Stark shift of dichloroalumane at 120 kV/cm

Treat dichloroalumane (SMILES [Cl][AlH][Cl]) as a rigid rotor with principal axes a, b and c, ignoring nuclear spin. Its calculated dipole (B3LYP/def2-TZVPPD) is 1.08 D along the b axis. With no angular momentum about the field, a state is a function of the field's direction n = (x, y, z) in the frame (a, b, c). In GHz, with its rounded rotational constants, a coupling of 0.5034 per D·kV/cm and L = −i n×∇ on the unit sphere,

H = 18.3 L_x² + 2.23 L_y² + 1.99 L_z² − 65.2y.

Bound its lowest eigenvalue E, and how well 120 kV/cm orients the dipole. All claims are about this model, not about experiment.

Bounds, including derived ones and any figure marked "at least", are rounded outwards (lower ones down, upper ones up). Gaps and percentages come from the printed bounds.

The field term alone gives E ≥ −65.2. To use the kinetic energy, take Barta's bound E ≥ min Hψ/ψ with ψ = exp(k·n). The linear part of this local energy is (20.29k_y − 65.2)y, when k_x = k_z = 0, and the rest is −18.3(n×k)_x² − 2.23(n×k)_y² − 1.99(n×k)_z². Cancelling the linear part, with k ≈ (0, 3.21, 0), proves E ≥ −189, worse than before. The better choice k = (0, 1.2, 0) has

Hψ/ψ ≈ −40.852y − 2.866x² − 26.352z².

Add 26.36(x² + y² + z² − 1), which is zero, and complete the squares:

23.49x² + 26.36(y − 0.7749)² + 0.008z² − 42.188.

Done in exact fractions, this gives E ≥ −42.19.

From above, k = (0, 1.8, 0) has |⟨n⟩| = coth 2|k| − 1/(2|k|) = 0.72372, with |k| = 1.8000, and energy (0.72372/1.8000)(10.145·1.8² − 65.2·1.8). Hence E ≤ −33.9.

For a convergent ladder, keep the spherical harmonics up to J, and within the rest replace the field term by its minimum, −65.2. That lowers H and leaves only shell J + 1 coupled; higher shells lie above 1.99(J + 2)(J + 3) − 65.2. At J = 0 the coupled levels solve E = −65.2²/[3(−44.91 − E)], the rest of shell 1 lies at −60.98 and −44.67, and the bound is the least of all these.

J | lower | Ritz (upper) | gap/|E| | time
0 | −67 | 0 | 187% | 4 ms
1 | −60 | −28 | 90% | 4 ms
2 | −48 | −34 | 39% | 6 ms
3 | −36.9 | −35.5 | 3.9% | 5 ms
4 | −35.770 | −35.726 | 0.12% | 6 ms
5 | −35.7449 | −35.7429 | 0.0056% | 8 ms
6 | −35.743953 | −35.743888 | 0.00018% | 10 ms
7 | −35.743929 | −35.743927 | 5.6×10⁻⁶% | 10 ms

So the exponentials miss E by 18% from below and 5.2% from above, and the ladder passes them at J = 3 and J = 2. Second-order perturbation theory, −(65.2²/20.29)/3 = −69.8, is too low by at least 34. Harmonic libration about the field, with quanta 16.11 and 48.85, gives half their sum less 65.2, or −32.72, too high by at least 3.0.

E is concave in the field, and its slope against the relative field is −65.2⟨cos⟩, for the angle between dipole and field. At 118.8 and 121.2 kV/cm it is at least −35.25685 and −36.23189, against at most −35.74392 midway. So (−35.25685 + 35.74392)/0.01 ≤ 65.2⟨cos⟩ ≤ (−35.74392 + 36.23189)/0.01, and for dichloroalumane ⟨cos⟩ lies in [0.7470, 0.7485]. The next eigenvalue of this H, 4.22 above E without a field, lies in [−21.42757, −21.42753] by the last row's matrices, which is 14.3163 to 14.3164 above it.

Gaps and ratios use the printed bounds unless stated. Intermediate decimals and uncertified values are each rounded from full precision. The comparisons with E use the table's best bounds, which are tighter than the worked exponentials'.